Orientation of ¹²⁷I¹⁹F in 200 kV/cm and 200 GW/cm²

Treat ¹²⁷I¹⁹F as a rigid linear rotor with B = 8.339 GHz. A static field of 200 kV/cm acts on its dipole of 1.94 D, and a nonresonant laser of 200 GW/cm², polarized along that field, acts on its polarizability anisotropy of 0.69 Å³ (B3LYP/def2-TZVPPD). The coupling is 0.5034 GHz per D·kV/cm and 0.3163 GHz per Å³·GW/cm². In units of B, rounded, with constants dropped and nuclear spin ignored,

H = J² − 23.4 cos θ − 5.23 cos²θ,

where θ is the angle between axis and field. The angular momentum J has projection M = 3 on the field. Bound the lowest energy E in this sector, and its ⟨cos θ⟩. All claims are about this model, not about experiment.

Bounds, including derived ones and the tabulated min U and max U, are rounded outwards (lower ones down, upper ones up). Slacks come from the printed numbers.

Put c = cos θ and write the state's θ dependence as (1 − c²)^(3/2)f(c). Then H takes f to −(1 − c²)f″ + 8cf′ + (12 − 23.4c − 5.23c²)f. Dropping the derivatives gives E ≥ −16.63, from c = 1. The field-free state f = 1 has ⟨c⟩ = 0 and ⟨c²⟩ = 1/9, so E ≤ 11.419.

For f = exp(∫W dc) the local energy is

U = 12 − 23.4c − 5.23c² + 8cW − (1 − c²)(W′ + W²),

and Barta's inequalities put E between its least and greatest values on [−1, 1]. The least is concave in W, so finding a good polynomial W is a convex problem.

W = 2.68 gives U = 4.8176 − 1.96c + 1.9524c², with minimum 4.326 at c = 0.5.

W = 2.7576 − 0.1267c gives U ≈ 4.52234 − 0.64042c + 1.218c² − 0.69878c³ + 0.01605c⁴, with minima 4.4167 at c = 0.4 and 4.4172 at c = 1.

W = 2.78683 − 0.2077c + 0.0573c² gives U ≈ 4.441279 − 0.062311c + 0.304611c² − 0.560847c³ + 0.359227c⁴ − 0.023802c⁵ + 0.003283c⁶, with minima 4.43703 at c = 0.17 and 4.43705 at c = 0.66.

In the table, Ritz's upper bound uses a polynomial f of one degree more than W. Degree 25 gives E ≤ 4.43912440, which is 6.98 below the field-free state's energy. Slack is the distance from min U up to that bound, relative to 6.98. The moments are those of the dual optimum, an uncertified distribution on the lowest points of U.

degree of W | min U | slack | max U | Ritz | ⟨c⟩ | ⟨c²⟩ | time
0 | 4.32 | 1.7% | 8.8 | 6.5 | 0.501 | 0.251 | 30 ms
1 | 4.416 | 0.33% | 7.1 | 4.84 | 0.486 | 0.282 | 60 ms
2 | 4.4370 | 0.030% | 5.8 | 4.488 | 0.483 | 0.289 | 70 ms
3 | 4.43863 | 0.0071% | 5.21 | 4.4428 | 0.482 | 0.289 | 100 ms
5 | 4.439108 | 0.00023% | 4.63 | 4.4391311 | 0.482 | 0.289 | 200 ms
7 | 4.43912367 | 1.0×10⁻⁵% | 4.481 | 4.43912440 | 0.482 | 0.289 | 300 ms

The state of degree 25 has ⟨c⟩ = 0.482 and ⟨c²⟩ = 0.289. Altogether 4.43912367 ≤ E ≤ 4.43912440, or about 37.02 GHz for ¹²⁷I¹⁹F. Barta's lower bound is closer than Ritz's upper one at degree 0, 1, 2 and 3. The constant W = 23.4/8 would make U flat, and the bound exact, if the cos²θ coupling were W² ≈ 8.56 in place of 5.23.

E is concave in the coupling x = 23.4 of cos θ, with slope −⟨cos θ⟩. Lower bounds on either side (each from its own W), with the Ritz bound at x (rounded up), therefore enclose the slope. W of degree 0 gives E ≥ 5.79 at x = 20.4 and E ≥ 2.78 at 26.4, so (5.79 − 4.44)/3 ≤ ⟨cos θ⟩ ≤ (4.44 − 2.78)/3, or 0.45 ≤ ⟨cos θ⟩ ≤ 0.56. W of degree 1 gives E ≥ 5.83 at x = 20.4 and E ≥ 2.92 at 26.4, so (5.83 − 4.44)/3 ≤ ⟨cos θ⟩ ≤ (4.44 − 2.92)/3, or 0.463 ≤ ⟨cos θ⟩ ≤ 0.507. W of degree 7 gives E ≥ 4.4439458 at x = 23.39 and E ≥ 4.4343005 at 23.41, so (4.4439458 − 4.4391244)/0.01 ≤ ⟨cos θ⟩ ≤ (4.4391244 − 4.4343005)/0.01, or 0.48214 ≤ ⟨cos θ⟩ ≤ 0.48239. The mean dipole of ¹²⁷I¹⁹F along the field is between 0.93535 and 0.93584 D.

Gaps and ratios use the printed bounds unless stated. Intermediate decimals and uncertified values are each rounded from full precision. The final lower bound is the table's at degree 7.